Moment hierarchy for the spin-1 Heisenberg model on a bond-depleted body-centred cubic lattice, J = (1, 1, 0.5, 0.6)

Spins 1 sit on an infinite body-centred cubic lattice with 1/3 of its bonds removed. Its 3D cell has three sites (A, B1, B2), and B2(0,1,0) is B2 shifted by (0,1,0) cells. Each cell's eight bonds form four symmetry classes:
class 1, J₁ = 1: A–B1, A–B2(0,1,0) (making three-site paths)
class 2, J₂ = 1: A–B1(0,1,0), A–B2 (making three-site paths)
class 3, J₃ = 0.5: B1–B2(0,0,1), B1–B2(−1,0,1) (making chains)
class 4, J₄ = 0.6: A–B1(1,1,0), A–B2(1,0,0) (making three-site paths)
H = Σ J Sᵢ·Sⱼ counts each bond once, with ħ = 1. Bound the ground-state energy per site, e.

Bounds and proved ranges are rounded outwards (lower ends down, upper ends up). Gaps and percentages come from the printed numbers.

Let c₁, c₂, c₃, c₄ be the means of ⟨S·S⟩ over each class. Then e = (2/3)c₁ + (2/3)c₂ + (1/3)c₃ + 0.4 c₄. Squares give a first bound. Their four-spin terms cancel by S×S = iS, and an unbonded pair is given its extreme S·S.
Let S be A's spin, and L₁ the sum over B1, B2(0,1,0), L₂ the sum over B1(0,1,0), B2 and L₄ the sum over B1(1,1,0), B2(1,0,0). For U = −6.05 S − L₁ − L₂ − 0.57 L₄ + iS×(L₁ + L₂ + 0.57 L₄) and V = 6.05 + S·(L₁ + L₂ + 0.57 L₄),
  0 ≤ U†·U + V² = 109.8075 + 33.3 S·L₁ + 33.3 S·L₂ + 19.7163 S·L₄ + 3L₁² + 6L₁·L₂ + 3.42 L₁·L₄ + 3L₂² + 3.42 L₂·L₄ + 0.9747 L₄².
On average S·L₁ = 2c₁, S·L₂ = 2c₂, S·L₄ = 2c₄, L₁² ≤ 6, L₁·L₂ ≤ 4, L₁·L₄ ≤ 4, L₂² ≤ 6, L₂·L₄ ≤ 4 and L₄² ≤ 6, so 66.6 c₁ + 66.6 c₂ + 39.4326 c₄ ≥ −203.0157.
Let S be B1's spin, and L₁ the spin of A, L₂ the spin of A(0,−1,0), L₃ the sum over B2(0,0,1), B2(−1,0,1) and L₄ the spin of A(−1,−1,0). For U = −5.36 S − 0.94 L₁ − 0.94 L₂ − L₃ − 0.56 L₄ + iS×(0.94 L₁ + 0.94 L₂ + L₃ + 0.56 L₄) and V = 5.36 + S·(0.94 L₁ + 0.94 L₂ + L₃ + 0.56 L₄),
  0 ≤ U†·U + V² = 86.1888 + 27.5796 S·L₁ + 27.5796 S·L₂ + 29.16 S·L₃ + 17.0688 S·L₄ + 2.6508 L₁² + 5.3016 L₁·L₂ + 5.64 L₁·L₃ + 3.1584 L₁·L₄ + 2.6508 L₂² + 5.64 L₂·L₃ + 3.1584 L₂·L₄ + 3L₃² + 3.36 L₃·L₄ + 0.9408 L₄².
On average S·L₁ = c₁, S·L₂ = c₂, S·L₃ = 2c₃, S·L₄ = c₄, L₁² = 2, L₁·L₂ ≤ 1, L₁·L₃ ≤ 2, L₁·L₄ ≤ 1, L₂² = 2, L₂·L₃ ≤ 2, L₂·L₄ ≤ 1, L₃² ≤ 6, L₃·L₄ ≤ 2 and L₄² = 2, so 27.5796 c₁ + 27.5796 c₂ + 58.32 c₃ + 17.0688 c₄ ≥ −157.572.
Multiplying by 0.007643 and 0.005716 and adding gives e ≥ −2.45234 + R, with the remainder R = −0.000003 c₁ − 0.000003 c₂ − 0.00003 c₃ + 0.00106 c₄ (rounded away from zero). Since c₁ ≤ 1, c₂ ≤ 1, c₃ ≤ 1 and c₄ ≥ −2, R ≥ −0.00216. So e ≥ −2.4545.

Any state bounds e from above. These repeat a unit along the given cell vectors, perhaps with commuting or disjoint gates on top, so that interval arithmetic can evaluate them on the infinite lattice.
optimized unit | repeated by | e ≤
six unentangled spins | (1,1,−2) (1,0,0) (0,1,0) | −2.0666
six spins with 16 commuting gates exp(−iθSᶻSᶻ), one a bond, in local axes | (1,1,−2) (1,0,0) (0,1,0) | −2.2791
one 6-site cluster | (1,1,−2) (1,0,0) (0,1,0) | −2.1588
one 6-site cluster joined by two 3-site gates | (1,1,−2) (1,0,0) (0,1,0) | −2.2499

The matrix ⟨P†Q⟩ over any list of operators is positive semidefinite in every state. A ground state averaged over symmetries keeps its energy, so entries can be equated under translations and 2 point operations, and many vanish or coincide by spin symmetries and time reversal. Optimizing over the remaining entries, or moments, is a semidefinite program, whose dual certificate is verified in interval arithmetic. Lists are centred on A and B1, with 1 included, and reach is the sum of an operator's sites' distances from the centre, in bonds. For example, with A, B1, B2 as sites 0 to 2, the matrix's real part, summed over components, includes
P \ Q | S₀ | S₁ | S₂ | iS₀×S₁ | iS₀×S₂
S₀ | 2 | c₁ | c₂ | −c₁ | −c₂
S₁ | c₁ | 2 | ⟨S₁·S₂⟩ | c₁ | 0
S₂ | c₂ | ⟨S₁·S₂⟩ | 2 | 0 | c₂
iS₀×S₁ | −c₁ | c₁ | 0 | 4 − c₁ − ⟨(S₀·S₁)²⟩ | 2⟨S₁·S₂⟩ − Re⟨(S₀·S₁)(S₀·S₂)⟩
iS₀×S₂ | −c₂ | 0 | c₂ | 2⟨S₁·S₂⟩ − Re⟨(S₀·S₁)(S₀·S₂)⟩ | 4 − c₂ − ⟨(S₀·S₂)²⟩

rung | operators added (how many at each centre) | moments | e ≥ | relative gap to −2.2791 | uncertified c₁, c₂, c₃, c₄ | seconds
1 | Sᵢ to reach 1 (7+6) | 20 | −4.1334 | 81% | −2.00, −2.00, −2.00, −2.00 | <0.1
2 | Sᵢ to reach 2 (25+24) | 112 | −4.1334 | 81% | −2.00, −2.00, −2.00, −2.00 | <0.1
3 | Sᵢ·Sⱼ on bonds to reach 1 (6+5) | 135 | −4.1334 | 81% | −2.00, −2.00, −2.00, −2.00 | <0.1
4 | Sᵢ×Sⱼ on bonds to reach 1 (6+5) | 135 | −2.4779 | 8.7% | −1.23, −1.23, −1.16, −1.11 | <0.1
5 | rank-2 SᵢSⱼ on bonds to reach 1 (6+5) | 135 | −2.4779 | 8.7% | −1.23, −1.23, −1.16, −1.11 | <0.1
6 | products of spins two steps apart to reach 2 (99+84) | 1358 | −2.3792 | 4.4% | −1.18, −1.19, −1.13, −1.05 | 1
7 | Sᵢ to reach 4 (145+141); Sᵢ·Sⱼ on bonds to reach 3 (30+28); Sᵢ×Sⱼ on bonds to reach 3 (30+28) | 4461 | −2.3371 | 2.5% | −1.17, −1.17, −1.10, −1.03 | 35
Rank 2 is the symmetric traceless part of the tensor product, and pairs two steps apart get all three products. Three-spin products live on connected triples, as Sᵢ(Sⱼ·Sₖ) and Sᵢ·(Sⱼ×Sₖ). The levels of a six-arm star require 2c₁ + 2c₂ + 2c₄ ≥ −7, but rungs 1, 2, 3, 4 and 5 have −12.00, −12.00, −12.00, −7.14 and −7.14. Rung 6 has −6.84.

Starting from rung 6's −2.3792, each group of operators is either dropped or extended by one shell, and the extensions' gains were used to choose rung 7:
operators | e ≥ if dropped | next reach (how many) | moments | e ≥ if extended
Sᵢ | −3.1752 | 3 (69+66) | 1579 | −2.3473
Sᵢ·Sⱼ on bonds | −2.4280 | 3 (30+28) | 2244 | −2.3792
Sᵢ×Sⱼ on bonds | −2.4280 | 3 (30+28) | 3069 | −2.3537
rank-2 SᵢSⱼ on bonds | −2.3792 | not run | – | –
products of spins two steps apart | −2.4779 | not run | – | –
three-spin products | absent | 2 (60+40) | 1635 | −2.3750
Dropping Sᵢ costs most, 0.796 or 795% of that rung's gap. Of the extensions that were run, that of Sᵢ gains most, 0.0319 or 32% of that rung's gap. Adding Sᵢ×Sⱼ on bonds gained 1.6555 at first, but only 0.0488 of that is lost by dropping them now.

Rung 7 raises the −2.4545 worked out above to −2.3371, with a separate certificate that isn't printed. So −2.3371 ≤ e ≤ −2.2791, which is 0.2125 to 0.2705 below the unentangled state's −2.0666. Quantum Monte Carlo on 1152 sites at temperature 1/20 gives an uncertified −2.3092 ± 0.0005, 48% of the way from the lower bound to the upper. Minimizing and maximizing a mean under rung 6 and e ≤ −2.2791 bounds it too.
symmetry-averaged mean | rung 7, uncertified | best trial state | proved range
c₁ | −1.166 | −1.136 | −1.388 to −0.873
c₂ | −1.171 | −1.136 | −1.389 to −0.886
c₃ | −1.099 | −1.057 | not run
c₄ | −1.031 | −1.029 | −1.299 to −0.672
S·S on A–A(1,0,0) (2 steps) | 0.876 | not run | ≥ 0.381
S·S on A–A(0,1,0) (2 steps) | 0.912 | not run | ≥ 0.493
S·S on A–B1(1,0,0) (3 steps) | −0.896 | not run | −1.371 to −0.224
S·S on A–A(0,0,1) (3 steps) | −0.853 | not run | not run
S·S on A–B2(1,0,1) (4 steps) | 0.890 | not run | not run

At other values of J₂, rung 6 and a state with commuting gates, its repeating unit and angles chosen afresh for each row, give these bounds, beside the rung's uncertified means:
J₂ | e ≥ | e ≤ | relative gap | c₁ | c₂ | c₃ | c₄ | S·S on A–A(1,0,0)
0.25 | −1.8373 | −1.7529 | 4.8% | −1.29 | −0.94 | −1.15 | −1.09 | 0.85
0.5 | −2.0036 | −1.9175 | 4.5% | −1.26 | −1.05 | −1.15 | −1.08 | 0.89
0.75 | −2.1857 | −2.0937 | 4.4% | −1.22 | −1.13 | −1.14 | −1.07 | 0.90
1.25 | −2.5815 | −2.4720 | 4.4% | −1.15 | −1.24 | −1.12 | −1.03 | 0.89
1.5 | −2.7906 | −2.6707 | 4.5% | −1.12 | −1.27 | −1.11 | −1.00 | 0.87
2 | −3.2242 | −3.0818 | 4.6% | −1.06 | −1.33 | −1.10 | −0.96 | 0.84